A sum of squares for the XYZ model on an open chain of four sites

Each site has a spin ½ with Pauli matrices X, Y, Z, and a string is a product of these. Enclose the lowest eigenvalue E₀ of
  (a) H = −3X₁X₂ − 3X₂X₃ − 3X₃X₄ − 3Y₁Y₂ − 3Y₂Y₃ − 3Y₃Y₄ + 2Z₁Z₂ + 2Z₂Z₃ + 2Z₃Z₄
  (b) H = −X₁X₂ + 2X₂X₃ − X₃X₄ + 3Y₁Y₂ − 2Y₂Y₃ + 3Y₃Y₄ + 2Z₁Z₂ + 3Z₂Z₃ + 2Z₃Z₄

Bounds are rounded outwards (lower ones down, upper ones up). Unless stated otherwise, percentages come from the rounded numbers as printed.

(a) Giving each term its own lowest eigenvalue, E₀ ≥ −24. The aim is to write the energy as a constant plus squares A†A, whose means cannot be negative. H is unchanged by the site permutation (1 4)(2 3). Average the ground state over the group that this generates, and write ≃ between operators that then have equal means. Then H ≃ −6X₁X₂ − 3X₂X₃ − 6Y₁Y₂ − 3Y₂Y₃ + 4Z₁Z₂ + 2Z₂Z₃. In A†A, two strings with real coefficients leave a cross term only if they commute, and a relative factor i reverses that. Take
  A₁ = 9Y₂Y₃ + 3Z₂Z₃ + 3iY₂X₃Z₄ − 5Y₂Y₄
    A₁†A₁ = 124 − 54X₂X₃ + 54Z₃Z₄ − 90Y₃Y₄ + 30X₃X₄ ≃ 124 − 54X₂X₃ + 54Z₁Z₂ − 90Y₁Y₂ + 30X₁X₂
  A₂ = 10X₂X₃ − 2Y₂Y₃ + 3Z₂Z₃ − 8X₁X₃
    A₂² = 177 + 40Z₂Z₃ − 60Y₂Y₃ − 160X₁X₂ + 12X₂X₃
Let W = 4A₁†A₁ + 3A₂², and compare it with the energy term by term:
operator | coefficient in W | in 60H
X₁X₂ | 4·30 + 3·(−160) = −360 | −360
X₂X₃ | 4·(−54) + 3·12 = −180 | −180
Y₁Y₂ | 4·(−90) = −360 | −360
Y₂Y₃ | 3·(−60) = −180 | −180
Z₁Z₂ | 4·54 = 216 | 240
Z₂Z₃ | 3·40 = 120 | 120
1 | 4·124 + 3·177 = 1027 | 0
So 60H ≃ W − 1027 + 24Z₁Z₂. As ⟨W⟩ ≥ 0 and no string's mean exceeds 1 in size, E₀ ≥ (−1027 − 24)/60 = −1051/60 ≥ −17.5167.

For an upper bound, start from the state with X₁X₂ = Y₁Y₂ = X₃X₄ = Y₃Y₄ = 1. With c = cos θ and s = sin θ, U = exp(iθG/2) has U†PU = cP + i·sPG if P anticommutes with G. Apply U in turn for
  G = X₂Z₃Y₄, c₁ = 24/25, s₁ = 7/25
  G = X₁Z₂Y₃, c₂ = 12/13, s₂ = −5/13
  G = Y₁X₂Z₃, c₃ = 40/41, s₃ = 9/41
Only products of the fixed strings have nonzero means in the starting state, so ⟨X₁X₂⟩ = ⟨X₃X₄⟩ = c₂c₃ = 480/533, ⟨X₂X₃⟩ = s₁c₃ − c₁s₂s₃ = 944/2665, ⟨Y₁Y₂⟩ = ⟨Y₃Y₄⟩ = c₁c₃ + s₁s₂s₃ = 2433/2665, ⟨Y₂Y₃⟩ = −s₂ = 5/13, ⟨Z₁Z₂⟩ = ⟨Z₃Z₄⟩ = −c₁c₂ = −288/325, ⟨Z₂Z₃⟩ = s₁s₂c₃ − c₁s₃ = −4208/13325. This gives ⟨H⟩ = −3·(480/533) − 3·(944/2665) − 3·(480/533) − 3·(2433/2665) − 3·(5/13) − 3·(2433/2665) + 2·(−288/325) + 2·(−4208/13325) + 2·(−288/325) ≤ −17.2737.

Hence −17.5167 ≤ E₀ ≤ −17.2737, a gap of 1.4% of the trial energy's depth below the spectrum's mean (at 0). Numerically (uncertified) E₀ ≈ −17.2866, so the lower bound has 95% of the slack. Of the unrounded lower bound's slack in the ground state, in shares rounded to add up, the squares in turn hold 43%, 37%, and the leftover terms 20%.

(b) Term by term, E₀ ≥ −19. Average as before. Then H ≃ −2X₁X₂ + 2X₂X₃ + 6Y₁Y₂ − 2Y₂Y₃ + 4Z₁Z₂ + 3Z₂Z₃. Take
  A₁ = 4 − 6X₁X₂ + 2X₂X₃ − 4Y₂Y₃ + 8Z₁Z₂ + Z₂Z₃ + iZ₁Y₂X₃ + 3iX₁Y₂Z₃ − Y₁Y₃
    A₁†A₁ = 148 − 42X₁X₂ + 40X₂X₃ − 36Y₂Y₃ + 60Z₁Z₂ + 60Z₂Z₃ − 2Y₁Y₃ + 104Y₁Y₂ + 8Z₁Z₃
Let W = A₁†A₁:
operator | in W | in 20H
X₁X₂ | −42 | −40
X₂X₃ | 40 | 40
Y₁Y₂ | 104 | 120
Y₂Y₃ | −36 | −40
Z₁Z₂ | 60 | 80
Z₂Z₃ | 60 | 60
Y₁Y₃ | −2 | 0
Z₁Z₃ | 8 | 0
1 | 148 | 0
So 20H ≃ W − 148 + 2X₁X₂ + 16Y₁Y₂ − 4Y₂Y₃ + 20Z₁Z₂ + 2Y₁Y₃ − 8Z₁Z₃. Thus E₀ ≥ (−148 − 2 − 16 − 4 − 20 − 2 − 8)/20 = −10.

For an upper bound, start from the state with Z₁Z₂ = Y₁Y₂ = Z₃Z₄ = Y₃Y₄ = −1. Apply U in turn for
  G = Y₁X₂Z₃, c₁ = 4/5, s₁ = −3/5
  G = Z₁X₂Y₃, c₂ = 24/25, s₂ = −7/25
  G = X₂Z₃Y₄, c₃ = 40/41, s₃ = 9/41
Then ⟨X₁X₂⟩ = ⟨X₃X₄⟩ = −c₁c₂ = −96/125, ⟨X₂X₃⟩ = s₁s₂c₃ − c₁s₃ = −12/1025, ⟨Y₁Y₂⟩ = ⟨Y₃Y₄⟩ = −c₁c₃ − s₁s₂s₃ = −4189/5125, ⟨Y₂Y₃⟩ = −s₂ = 7/25, ⟨Z₁Z₂⟩ = ⟨Z₃Z₄⟩ = −c₂c₃ = −192/205, ⟨Z₂Z₃⟩ = s₁c₃ − c₁s₂s₃ = −2748/5125. This gives ⟨H⟩ = 96/125 + 2·(−12/1025) + 96/125 + 3·(−4189/5125) − 2·(7/25) + 3·(−4189/5125) + 2·(−192/205) + 3·(−2748/5125) + 2·(−192/205) ≤ −9.3065.

Hence −10 ≤ E₀ ≤ −9.3065, a gap of 7.5% of the trial energy's depth below the spectrum's mean (at 0). Numerically E₀ ≈ −9.3578, so the lower bound has 93% of the slack.